Moment hierarchy for a compass–Heisenberg-type model on a six-coordinated tetragonal net, K = (1, 1), J = −0.2

Spins 1/2 with Pauli matrices σ = (X, Y, Z) sit on an infinite six-coordinated tetragonal net. Its 3D cell has four sites (A1 to A4), and A4(−1,0,−1) is A4 shifted by (−1,0,−1) cells. Each cell's twelve bonds form two symmetry classes:
class 1, K₁ = 1: x-bonds A1–A4(−1,0,−1), A1–A4(0,1,−1), A2–A3, A2–A3(−1,1,0) (making chains)
class 2, K₂ = 1: y-bonds A1–A2, A1–A2(1,−1,0), A3–A4(−1,0,0), A3–A4(0,1,0); z-bonds A1–A2(1,0,0), A1–A2(0,−1,0), A3–A4, A3–A4(−1,1,0) (making sheets)
H = Σ K σᵞᵢσᵞⱼ + J Σ σᵢ·σⱼ counts each bond once, with J = −0.2. Here γ is the bond's own axis. Bound the ground-state energy per site, e.

Bounds and proved ranges are rounded outwards (lower ends down, upper ends up), and a tiny safety margin can shift even round values. Gaps and percentages come from the printed numbers.

Let k₁, k₂ be the means of ⟨σᵞσᵞ⟩ over each class and c₁, c₂ those of ⟨σ·σ⟩ over each class. Then e = k₁ + 2k₂ − 0.2 c₁ − 0.4 c₂. A symmetry that permutes the bonds' axes permutes X, Y and Z with them, by a rotation that includes time reversal if the permutation is odd. One bond is diagonal in Bell states, with levels −0.4, −1.2, 0.8, 0.8. Term by term, e ≥ −3 × 1.2 = −3.6000.

Any state bounds e from above. These repeat a unit along the given cell vectors, perhaps with commuting or disjoint gates on top, so that interval arithmetic can evaluate them on the infinite lattice.
optimized unit | repeated by | e ≤
four unentangled spins | (1,0,0) (0,1,0) (0,0,1) | −1.2 + 10⁻⁶
four spins with 12 commuting gates exp(−iθSᶻSᶻ), one a bond, in local axes | (1,0,0) (0,1,0) (0,0,1) | −1.4288
one 16-site cluster | (1,1,0) (1,−1,1) (1,−1,−1) | −1.3518
one 16-site cluster joined by three 4-site and two 2-site gates | (1,1,0) (1,−1,1) (1,−1,−1) | −1.4350

The matrix ⟨P†Q⟩ over any list of operators is positive semidefinite in every state. A ground state averaged over symmetries keeps its energy, so entries can be equated under translations and 16 point operations, and many vanish or coincide by spin symmetries and time reversal. Optimizing over the remaining entries, or moments, is a semidefinite program, whose dual certificate is verified in interval arithmetic. The list is centred on A1, with 1 included, and reach is the sum of an operator's sites' distances from the centre, in bonds. For example, with A1, A4(−1,0,−1), A2, A2(1,0,0) as sites 0 to 3, the matrix's real part includes
P \ Q | X₀ | X₁ | X₂ | iZ₀Y₂ | iZ₀Y₃
X₀ | 1 | k₁ | ⟨X₀X₂⟩ | k₂ | ⟨Y₀Y₃⟩
X₁ | k₁ | 1 | ⟨X₁X₂⟩ | 0 | 0
X₂ | ⟨X₀X₂⟩ | ⟨X₁X₂⟩ | 1 | −⟨Y₀Y₃⟩ | 0
iZ₀Y₂ | k₂ | 0 | −⟨Y₀Y₃⟩ | 1 | ⟨Y₂Y₃⟩
iZ₀Y₃ | ⟨Y₀Y₃⟩ | 0 | 0 | ⟨Y₂Y₃⟩ | 1

rung | operators added (how many) | moments | e ≥ | relative gap to −1.4350 | uncertified k₁, k₂, c₁, c₂ | seconds
1 | X, Y, Z to reach 1 (21); H's own bond strings to reach 1 (18) | 23 | −1.8001 | 25% | −0.50, −0.50, 0.50, 0.50 | <0.1
2 | X, Y, Z to reach 4 (507); H's own bond strings to reach 3 (108) | 1330 | −1.8001 | 25% | −0.50, −0.50, 0.50, 0.50 | 2
3 | other Pauli strings on bonds to reach 1 (36) | 1330 | −1.5462 | 7.7% | −0.45, −0.44, 0.34, 0.37 | 2
4 | other Pauli strings on bonds to reach 3 (216) | 2301 | −1.5403 | 7.3% | −0.45, −0.44, 0.34, 0.38 | 7

Starting from rung 3's −1.5462, each group of operators is either dropped or extended by one shell:
operators | e ≥ if dropped | next reach (how many) | moments | e ≥ if extended
X, Y, Z | −1.8001 | not run | – | –
H's own bond strings | −1.5462 | not run | – | –
other Pauli strings on bonds | −1.8001 | 3 (216) | 2301 | −1.5403

Rung 4 raises the −3.6000 found by hand to −1.5403, with a separate certificate that isn't printed. So −1.5403 ≤ e ≤ −1.4350, which is 0.2350 to 0.3403 below the unentangled state's −1.2. Diagonalizing 16 sites with periods (2,0,0) (0,2,0) (0,0,1) gives an uncertified −1.5685, which the lower bound rules out for the infinite lattice. Minimizing and maximizing a mean under rung 3 and e ≤ −1.4350 bounds it too.
symmetry-averaged mean | rung 4, uncertified | best trial state | proved range
k₁ | −0.448 | −0.797 | −0.925 to −0.047
k₂ | −0.438 | −0.222 | −0.591 to −0.141
c₁ | 0.336 | −0.694 | not run
c₂ | 0.376 | 0.835 | −0.187 to 0.928

At other values of J, rung 3 and a state with commuting gates, its repeating unit and angles chosen afresh for each row, give these bounds, beside the rung's uncertified means:
J | e ≥ | e ≤ | relative gap | k₁ | k₂ | c₁ | c₂
−0.8 | −2.3014 | −2.1312 | 8.0% | −0.39 | −0.40 | 0.46 | 0.46
−0.6 | −2.0339 | −1.8886 | 7.7% | −0.41 | −0.42 | 0.43 | 0.43
−0.4 | −1.7800 | −1.6528 | 7.7% | −0.43 | −0.43 | 0.40 | 0.41
0 | −1.4384 | −1.2286 | 17% | −0.47 | −0.48 | −0.47 | −0.48
0.2 | −2.0820 | −1.9155 | 8.7% | −0.46 | −0.45 | −1.20 | −1.23
0.6 | −3.5810 | −3.3185 | 7.9% | −0.44 | −0.44 | −1.25 | −1.26